Interstitial ordering on the fluorite lattice, with V₁, V₂, W, ε_A and ε_B

The infinite fluorite lattice has sites (0,0,0) of type A and (1,1,−1), (1,1,1) of type B, repeated with periods (2,2,0), (2,0,2) and (0,2,2), with metric R² = x² + y² + z². Each site has an occupation n = 0 or 1, and H = Σ V nᵢnⱼ + Σ W nᵢnⱼnₖ, counting each pair once, with couplings labelled by symmetry class. A particle also costs ε_A on type A and ε_B on type B. The particles model guest atoms in the octahedral (A) and tetrahedral (B) holes of an fcc metal, ignoring any lower symmetry of the host. W acts on every image of the triangle (0,0,0), (2,2,0), (1,1,1) (4 per site).

class | R² | example | pairs per site
1 | 3 | (0,0,0) to (1,1,1), A–B | 8/3
2 | 4 | (−1,1,1) to (1,1,1), B–B | 2

Bound the least energy per site E₀ at each filling θ from 0 to 1, for (V₁, V₂, W, ε_A, ε_B) = (4, −1, 1, 0, 0), (5, 1, 2, 0, 3) and (12, 4, 1, 2, 0).

With spatial averages θ = ⟨n⟩, P = ⟨nᵢnⱼ⟩ and T = ⟨nᵢnⱼnₖ⟩, the energy per site is E = (8/3)V₁P₁ + 2V₂P₂ + 4WT + (1/3)ε_A θ_A + (2/3)ε_B θ_B. An inequality that holds in every state of a small cluster can be averaged over all the cluster's symmetry images. That makes it a linear constraint on these moments in any configuration, periodic or not. Below, a, b, c, … are the values on a cluster's sites, in order, and brackets give the classes of their pairs. Coexisting domains of two structures attain the chord between their points (θ, E). Kanamori's method proves a chord to be E₀ by writing E minus the chord as a sum of nonnegative terms. Overall θ = (θ_A + 2θ_B)/3.

For (4, −1, 1, 0, 0), E = (32/3)P₁ − 2P₂ + 4T. A search of periodic cells suggests these structures, with moments (θ_A, θ_B, P₁, P₂, T):
I: the empty lattice; (0, 0, 0, 0, 0); θ = 0, E = 0
II: vacancies on type A and particles on type B; (0, 1, 0, 1, 0); θ = 2/3, E = −2
III: vacancies only at (0,0,0), (2,0,2), (0,2,2), with periods (4,0,0), (0,4,0), (0,0,4) (12-site cell); (1/4, 1, 1/4, 1, 0); θ = 3/4, E = 2/3
IV: vacancies only where y ≡ 0 mod 4 (6-site cell); (1/2, 1, 1/2, 1, 1/6); θ = 5/6, E = 4
V: vacancies only at (0,0,0), with periods (4,0,0), (0,4,0), (0,0,4) (12-site cell); (3/4, 1, 3/4, 1, 1/2); θ = 11/12, E = 8
VI: the full lattice; (1, 1, 1, 1, 1); θ = 1, E = 38/3

On the pair a (−1,1,1), b (1,1,1) [types BB; in class 2], L₁ = ⟨a(1−b)⟩ = θ_B − P₂ ≥ 0.
Chord I–II is exact, as E + 3θ = 2L₁ + θ_A + (32/3)P₁ + 4T ≥ 0.
On (0,0,0), (1,1,1) [types AB; in class 1], L₂ = ⟨(1−a)(1−b)⟩ = 1 − θ_A − θ_B + P₁ ≥ 0.
Chord II–III is exact, as E − (32θ − 70/3) = (32/3)L₂ + (32/3)(1 − θ_B) + 2(1 − P₂) + 4T ≥ 0.
On the centred tetrahedron a (0,0,0), b (2,2,0), c (1,1,1), d (2,0,2), e (0,2,2) [types AABAA], add these lines, whose means follow the arrows:
  c → θ_B
  −(ac + bc + cd + ce) → −4P₁
  abc + acd + ace + bcd + bce + cde → 6T
Over 2⁵ states the least sum is 0, so L₃ = θ_B − 4P₁ + 6T ≥ 0.
Chord III–IV is exact, as E − (40θ − 88/3) = (40/3)L₂ + (2/3)L₃ + 14(1 − θ_B) + 2(1 − P₂) ≥ 0.
On the sites of L₃, add:
  3c → 3θ_B
  −2(ac + bc + cd + ce) → −8P₁
  abc + acd + ace + bcd + bce + cde → 6T
Over 2⁵ states the least sum is 0, so L₄ = 3θ_B − 8P₁ + 6T ≥ 0.
Chord IV–V is exact, as E − (48θ − 36) = 16L₂ + (2/3)L₄ + 18(1 − θ_B) + 2(1 − P₂) ≥ 0.
On (0,0,0), (2,2,0), (1,1,1) [types AAB; ac, bc in class 1; abc in T], L₅ = ⟨c(1−a)(1−b)⟩ = θ_B − 2P₁ + T ≥ 0.
Chord V–VI is exact, as E − (56θ − 130/3) = (56/3)L₂ + 4L₅ + (68/3)(1 − θ_B) + 2(1 − P₂) ≥ 0.

So at chemical potential μ the ground state has θ = 2/3 for −3 < μ < 32, θ = 3/4 for 32 < μ < 40, θ = 5/6 for 40 < μ < 48 and θ = 11/12 for 48 < μ < 56. A linear program at fixed θ also bounds E₀, starting from the range that the one-site moments leave each term alone (Fréchet's inequalities). The table gives its bound at the θ of II, III, IV and V as larger clusters are admitted, and the worst gap there, relative to the 190/27 by which II beats a random arrangement with the same θ, which has E = 136/27.

θ | 2/3 | 3/4 | 5/6 | 11/12 | gap
each term alone (Fréchet) | −2 | 2/3 | 10/3 | 8 | 9.5%
plus L on ≤ 3 sites | −2 | 2/3 | 10/3 | 8 | 9.5%
plus L on ≤ 5 sites | −2 | 2/3 | 4 | 8 | 0

For (5, 1, 2, 0, 3), E = 2θ_B + (40/3)P₁ + 2P₂ + 8T. The candidates are:
I: θ = 0, E = 0
VII: particles on type A and vacancies on type B; (1, 0, 0, 0, 0); θ = 1/3, E = 0
II: θ = 2/3, E = 4
III: θ = 3/4, E = 22/3
IV: θ = 5/6, E = 12
V: θ = 11/12, E = 18
VI: θ = 1, E = 76/3

Chord I–VII is exact, as E = 2θ_B + (40/3)P₁ + 2P₂ + 8T ≥ 0.
On (0,0,0), (−1,1,1), (1,1,1) [types ABB; ab, ac in class 1; bc in 2], the integer N = a+b+c has ⟨N⟩ = θ_A + 2θ_B and ⟨N²⟩ = θ_A + 2θ_B + 4P₁ + 2P₂, so (N−1)(N−2) ≥ 0 gives L₆ = 1 − θ_A − 2θ_B + 2P₁ + P₂ ≥ 0.
Chord VII–II is exact, as E − (12θ − 4) = 2L₂ + 2L₆ + (22/3)P₁ + 8T ≥ 0.
On the sites of L₁, L₇ = ⟨(1−a)(1−b)⟩ = 1 − 2θ_B + P₂ ≥ 0.
Chord II–III is exact, as E − (40θ − 68/3) = (40/3)L₂ + 2L₇ + (22/3)(1 − θ_B) + 8T ≥ 0.
Chord III–IV is exact, as E − (56θ − 104/3) = (56/3)L₂ + (4/3)L₃ + 2L₇ + 14(1 − θ_B) ≥ 0.
Chord IV–V is exact, as E − (72θ − 48) = 24L₂ + (4/3)L₄ + 2L₇ + 22(1 − θ_B) ≥ 0.
Chord V–VI is exact, as E − (88θ − 188/3) = (88/3)L₂ + 8L₅ + 2L₇ + (94/3)(1 − θ_B) ≥ 0.
So θ = 1/3 for 0 < μ < 12, θ = 2/3 for 12 < μ < 40, θ = 3/4 for 40 < μ < 56, θ = 5/6 for 56 < μ < 72 and θ = 11/12 for 72 < μ < 88.

For (12, 4, 1, 2, 0), E = (2/3)θ_A + 32P₁ + 8P₂ + 4T. The candidates are:
I: θ = 0, E = 0
VIII: particles only where x + y + z ≡ 1 mod 4 (3-site cell); (0, 1/2, 0, 0, 0); θ = 1/3, E = 0
II: θ = 2/3, E = 8
III: θ = 3/4, E = 97/6
IV: θ = 5/6, E = 25
V: θ = 11/12, E = 69/2
VI: θ = 1, E = 134/3

Chord I–VIII is exact, as E = (2/3)θ_A + 32P₁ + 8P₂ + 4T ≥ 0.
Chord VIII–II is exact, as E − (24θ − 8) = (22/3)L₆ + (2/3)L₇ + (52/3)P₁ + 4T ≥ 0.
Chord II–III is exact, as E − (98θ − 172/3) = 32L₂ + 8L₇ + (52/3)(1 − θ_B) + 4T ≥ 0.
Chord III–IV is exact, as E − (106θ − 190/3) = (104/3)L₂ + (2/3)L₃ + 8L₇ + (62/3)(1 − θ_B) ≥ 0.
Chord IV–V is exact, as E − (114θ − 70) = (112/3)L₂ + (2/3)L₄ + 8L₇ + (74/3)(1 − θ_B) ≥ 0.
Chord V–VI is exact, as E − (122θ − 232/3) = 40L₂ + 4L₅ + 8L₇ + (88/3)(1 − θ_B) ≥ 0.
So θ = 1/3 for 0 < μ < 24, θ = 2/3 for 24 < μ < 98, θ = 3/4 for 98 < μ < 106, θ = 5/6 for 106 < μ < 114 and θ = 11/12 for 114 < μ < 122.

The searches whose results were kept took 0.9 s.